Weighted clusters for the mixed-spin (1/2, 3/2) Heisenberg model on a modulated diamond lattice, J = (0.5, −1)

Spins 1/2 (A sites) and 3/2 (B sites) sit on an infinite diamond lattice with a periodic pattern of couplings. Its 3D cell has eight sites (A1 to A4, B1 to B4), and B2(−1,0,0) is B2 shifted by (−1,0,0) cells. Each cell's 16 bonds form two symmetry classes:
class 1, J₁ = 0.5: A1–B1, A1–B2, A2–B1, A2–B2(−1,0,0), A3–B3, A3–B4(0,0,1), A4–B3(0,−1,−1), A4–B4 (making chains)
class 2, J₂ = −1: A1–B3(0,−1,0), A1–B4(1,0,1), A2–B3(−1,0,−1), A2–B4, A3–B1, A3–B2(−1,1,0), A4–B1(0,−1,0), A4–B2 (making chains)
H = Σ J Sᵢ·Sⱼ counts each bond once, with ħ = 1. Bound the ground-state energy per site, e.

Bounds are rounded outwards (lower ones down, upper ones up), and a tiny safety margin can shift even round values. Gaps and percentages come from the printed numbers.

Let c₁, c₂ be the means of ⟨S·S⟩ over each class. Then e = 0.5 c₁ − c₂. Adding angular momenta shows −c₂ ≥ −3/4 on a bond and 2c₁ ≥ −2 on a two-arm star (A1, B1, B2). Multiplying by 1 and 0.25 and summing gives e ≥ −1.2500.

Any state bounds e from above. These repeat a unit along the given cell vectors, perhaps with commuting or disjoint gates on top, so that interval arithmetic can evaluate them on the infinite lattice.
optimized unit | repeated by | e ≤
eight unentangled spins | (1,0,0) (0,1,0) (0,0,1) | −1.125 + 10⁻⁶
eight spins with 16 commuting gates exp(−iθSᶻSᶻ), one a bond, in local axes | (1,0,0) (0,1,0) (0,0,1) | −1.1586
one 10-site and one 6-site cluster | (1,0,0) (1,−1,2) (0,1,0) | −1.1388
one 10-site and one 6-site cluster joined by two 3-site and four 2-site gates | (1,0,0) (1,−1,2) (0,1,0) | −1.1453

For Anderson's cluster bound, spread one cell's total couplings, 4 for c₁ and −8 for c₂, over the matching terms in a cluster, to make an operator W. Averaged over its symmetry copies, ⟨W⟩ = 8e in the ground state, so e ≥ λ/8 for its lowest eigenvalue λ. The weights can be tuned, and other terms added with weights that cancel over equivalent places, since neither changes that average. These are six of 50 clusters tried with tuned weights, each the best trade-off of bound and simplicity in its size range, except IV, picked as a weaker contrast:
I, a class-1 bond with two of its six neighbours: A1, B1, A3, B2
II, A1 with two of its four neighbours and two further sites: A1, B1, B2, A3, A3(1,−1,0)
III, A1 with its four neighbours and two further sites: A1, B1, B2, B3(0,−1,0), B4(1,0,1), A2, A2(1,0,0)
IV, B1 with two of its four neighbours and four further sites: B1, A1, A2, B2, B2(−1,0,0), B3(−1,0,−1), B4(1,0,1)
V, A1 with its four neighbours and four further sites: A1, B1, B2, B3(0,−1,0), B4(1,0,1), A2, A2(1,0,0), A2(1,0,1), A2(1,−1,1)
VI, A1 with its four neighbours and six further sites: A1, B1, B2, B3(0,−1,0), B4(1,0,1), A2, A2(1,0,0), A2(1,0,1), A2(1,−1,1), A4(0,0,1), A4(1,0,1)

The table has certified lower bounds on e, with the number of free weights in brackets. The gap is from a row's best bound to the best trial state's energy, relative to that energy's magnitude, 1.1586.
cluster | sites | bonds by class | equal weights | tuned weights | added pair terms | added four-site terms | gap | seconds
I | 4 | 2+1 | −1.2393 | −1.2381 (1) | none free | none free | 6.9% | <0.1
II | 5 | 2+2 | −1.2332 | none free | none free | none free | 6.4% | <0.1
III | 7 | 4+2 | −1.2736 | −1.2240 (1) | none free | none free | 5.6% | 0.1
IV | 7 | 4+2 | −1.2370 | −1.2328 (1) | none free | none free | 6.4% | 0.3
V | 9 | 4+4 | −1.2714 | −1.2168 (2) | none free | none free | 5.0% | 0.6
VI | 11 | 6+4 | −1.2722 | −1.2155 (3) | −1.2149 (6) | not run | 4.9% | 14
On VI, tuned weights close 50% of the gap from −1.2722 and added pair terms 0.53%.

Number the sites of V from 1 to 9. Each row's terms share its weight evenly.
for | terms | equal weight | mean in a ground state of that W | tuned weight
c₁ | 1–2, 1–3 | 2 | −0.886 | 3.6
c₁ | 2–6, 3–7 | 2 | −1.236 | 0.4
c₂ | 1–4, 1–5 | −4 | 0.733 | −6.6
c₂ | 4–9, 5–8 | −4 | 0.749 | −1.4
Equal weights let c₁ be −1.236 on 2–6 but −0.886 on the equivalent 1–2. Tuning gives these two terms the weights 0.20 and 1.8, and both means become −0.957 in a mixture of the tuned W's lowest states. For total Sᶻ = 1/2, 3/2, 5/2, 7/2, 9/2, W's lowest levels are −9.7344, −9.7344, −9.7344, −9.3022, −8.7172, and no other sector goes below the least of them. With these rounded weights, interval Cholesky factorization proves W ≥ −9.7345, so e ≥ −1.2169. The table's −1.2168 comes from a separate certificate, with the weights tuned to seven decimals.

The best lower bound is the table's entry for VI with added pair terms, whose certificate isn't printed. So −1.2149 ≤ e ≤ −1.1586, which is 0.0336 to 0.0899 below the unentangled state's −1.125. Quantum Monte Carlo on 1152 sites at temperature 1/20 gives an uncertified −1.1667 ± 0.0002, 86% of the way from the lower bound to the upper.
uncertified mean | optimum of cluster VI | best trial state | difference × coefficient in e
c₁ | −0.9547 | −0.8649 | 0.0449
c₂ | 0.7375 | 0.7262 | 0.0113
The last column adds up to 0.0562, which differs from cluster VI's gap of 0.0563 owing to rounding.

Retuning cluster V, without added terms, at other values of J₁ gives these bounds, beside its uncertified means:
J₁ | e ≥ | c₁ | c₂
−0.1 | −0.8251 | 0.75 | 0.75
0.1 | −0.8408 | −0.92 | 0.75
0.3 | −1.0269 | −0.94 | 0.74
0.7 | −1.4091 | −0.97 | 0.73
0.9 | −1.6030 | −0.97 | 0.73
1.3 | −1.9938 | −0.98 | 0.72
Used as a trial state at another J₁, the original ground state has energy e + (c₁)(J₁ − 0.5), which can't be below that row's bound. Since e ≤ −1.1586, J₁ = 1.3 gives c₁ ≥ (−1.9938 + 1.1586)/0.8 ≥ −1.044 and J₁ = 0.1 gives c₁ ≤ (−0.8408 + 1.1586)/(−0.4) ≤ −0.794.